Casimir bounds for Fe₁₅ as a wheel of 14 with spokes to alternate sites

All 15 sites are Fe³⁺ (s = 5/2). H = Σ J Sᵢ·Sⱼ over 21 bonds (model values, cm⁻¹):
J = 50 on 1–2, 1–14, 2–3, 3–4, 4–5, 5–6, 6–7, 7–8, 8–9, 9–10, 10–11, 11–12, 12–13, 13–14
J = 10 on 1–15, 3–15, 5–15, 7–15, 9–15, 11–15, 13–15
Bound E₀, the lowest of its 4.7×10¹¹ energies, by splitting H into solvable pieces.

Bounds, including those in the coupled state's steps, are rounded outwards (lower ones down, upper ones up). Gaps, the slack and its shares come from the printed numbers.

If H is a sum of pieces, E₀ is at least the sum of their lowest eigenvalues. S(A) sums the spins on the sites A, so S(A)² = Σ s(s+1) + 2Σ Sᵢ·Sⱼ. Two such spins of sizes a and b, coupled to c (written a ⊗ b → c), have S(A)·S(B) = [c(c+1) − a(a+1) − b(b+1)]/2. Images are under the 14 symmetries generated by (2 14)(3 13)(4 12)(5 11)(6 10)(7 9) and (1 3)(4 14)(5 13)(6 12)(7 11)(8 10).

Minimizing each bond, E₀ ≥ −14×50×(5/2)×(5/2 + 1) − 7×10×(5/2)×(5/2 + 1) = −6737.5. That would need S₁₅·S(1,3,5,7,9,11,13) = −7×8.75 = −61.25, below its minimum −46.25.

A star is a site with some of its neighbours. A linear program shares the couplings among stars:
  10 S₁·S(2,14,15) ≥ −10×(5/2)×(15/2 + 1) = −212.5 [7 images]
  40 S₁·S(2,14) ≥ −40×(5/2)×(5 + 1) = −600 [7 images]
Pairs in several pieces get their full J: 40 + 10 = 50 on 1–2 (and pairs equivalent by symmetry). So E₀ ≥ −7×212.5 − 7×600 = −5687.5. Bicliques such as S(1,3)·S(2,15) gain nothing.

Any state's mean energy bounds E₀ from above. A collinear state with 2, 4, 6, 8, 10, 12, 14, 15 down satisfies every bond and gives −14×312.5 − 7×62.5 = −4812.5. In a coupled state Sᵢ acts as gᵢS(A) (projection theorem), with g = 1 at first. Joining A to B adds the energy K times the product S(A)·S(B), where K = Σ J gᵢgⱼ over the bonds between them:
  Align S(1,3) to 5: g = 1/2.
  Align S(4,6,15) to 15/2: g = 1/3.
  S(4,6,15) with S₅, 15/2 ⊗ 5/2 → 5: product (30 − 63.75 − 8.75)/2 = −21.25, K = 2×50×(1/3) + 10×(1/3) = 110/3, energy −4675/6; g scales by (63.75 − 21.25)/30 = 17/12 and −5/12.
  S(4,5,6,15) with S₈, 5 ⊗ 5/2 → 15/2: product (63.75 − 30 − 8.75)/2 = 12.5, K = 0, energy 0; g scales by (30 + 12.5)/63.75 = 2/3 and 1/3.
  S(4,5,6,8,15) with S₇, 15/2 ⊗ 5/2 → 5: product (30 − 63.75 − 8.75)/2 = −21.25, K = 50×(17/54) + 50×(1/3) + 10×(17/54) = 320/9, energy −6800/9; g scales by (63.75 − 21.25)/30 = 17/12 and −5/12.
  S(4…8,15) with S₁₀, 5 ⊗ 5/2 → 15/2: product (63.75 − 30 − 8.75)/2 = 12.5, K = 0, energy 0; g scales by (30 + 12.5)/63.75 = 2/3 and 1/3.
  S(4…8,10,15) with S₉, 15/2 ⊗ 5/2 → 5: product (30 − 63.75 − 8.75)/2 = −21.25, K = 50×(17/54) + 50×(1/3) + 10×(289/972) = 17195/486, energy < −751.838; g scales by (63.75 − 21.25)/30 = 17/12 and −5/12.
  S(4…10,15) with S₁₂, 5 ⊗ 5/2 → 15/2: product (63.75 − 30 − 8.75)/2 = 12.5, K = 0, energy 0; g scales by (30 + 12.5)/63.75 = 2/3 and 1/3.
  S(4…10,12,15) with S₁₁, 15/2 ⊗ 5/2 → 5: product (30 − 63.75 − 8.75)/2 = −21.25, K = 50×(17/54) + 50×(1/3) + 10×(4913/17496) > 35.21547, energy < −748.328; g scales by (63.75 − 21.25)/30 = 17/12 and −5/12.
  S(4…12,15) with S₁₄, 5 ⊗ 5/2 → 15/2: product (63.75 − 30 − 8.75)/2 = 12.5, K = 0, energy 0; g scales by (30 + 12.5)/63.75 = 2/3 and 1/3.
  S(4…12,14,15) with S₁₃, 15/2 ⊗ 5/2 → 5: product (30 − 63.75 − 8.75)/2 = −21.25, K = 50×(17/54) + 50×(1/3) + 10×(83521/314928) > 35.05947, energy < −745.013; g scales by (63.75 − 21.25)/30 = 17/12 and −5/12.
  S₂ with S(4…15), 5/2 ⊗ 5 → 15/2: product (63.75 − 8.75 − 30)/2 = 12.5, K = 0, energy 0; g scales by (8.75 + 12.5)/63.75 = 1/3 and 2/3.
  S(1,3) with S(2,4…15), 5 ⊗ 15/2 → 5/2: product (8.75 − 30 − 63.75)/2 = −42.5, K = 2×50×(1/3)×(1/2) + 50×(17/54)×(1/2) + 2×10×(1419857/5668704)×(1/2) + 50×(1419857/5668704)×(1/2) > 33.30359, energy < −1415.402.
So E₀ ≤ −4675/6 − 6800/9 − 751.838 − 748.328 − 745.013 − 1415.402 < −5195.3, with S = 5/2.

method | certified E₀ | relative gap to −5440.4
21 bonds | ≥ −6737.5 | 24%
+ 155 stars | ≥ −5687.5 | 4.5%
+ 7 bicliques | ≥ −5687.5 | 4.5%
+ mixtures of S(A)², S(B)², S(A)·S(B) on pairs, ≤ 6 connected sites, stars or bicliques (0.1 s) | ≥ −5687.5 | 4.5%
SDP, ⟨O†O⟩ ≥ 0 for O linear in the spins (12 moments, <0.1 s) | ≥ −6737.6 | 24%
SDP, O quadratic (456 moments, 0.8 s) | ≥ −5455.3 | 0.27%
collinear | ≤ −4812.5 | 12%
coupled | ≤ −5195.3 | 4.5%
matrix-product state (80 multiplets kept, S = 5/2, 4 s) | ≤ −5440.4 | 0

Uncertified ⟨Sᵢ·Sⱼ⟩, averaged over images, in the matrix-product state (coupled state in brackets): −7.16 (−6.82) on 1–2, −6.08 (−6.05) on 1–15. The last split's slack, −5440.4 + 5687.5 = 247.1, divides among its pieces by how far their means in that state (from unrounded correlations) exceed their minima:
piece | mean | minimum | share with images
40 S₁·S(2,14) | −573.2 | −600 | 76%
10 S₁·S(2,14,15) | −204.1 | −212.5 | 24%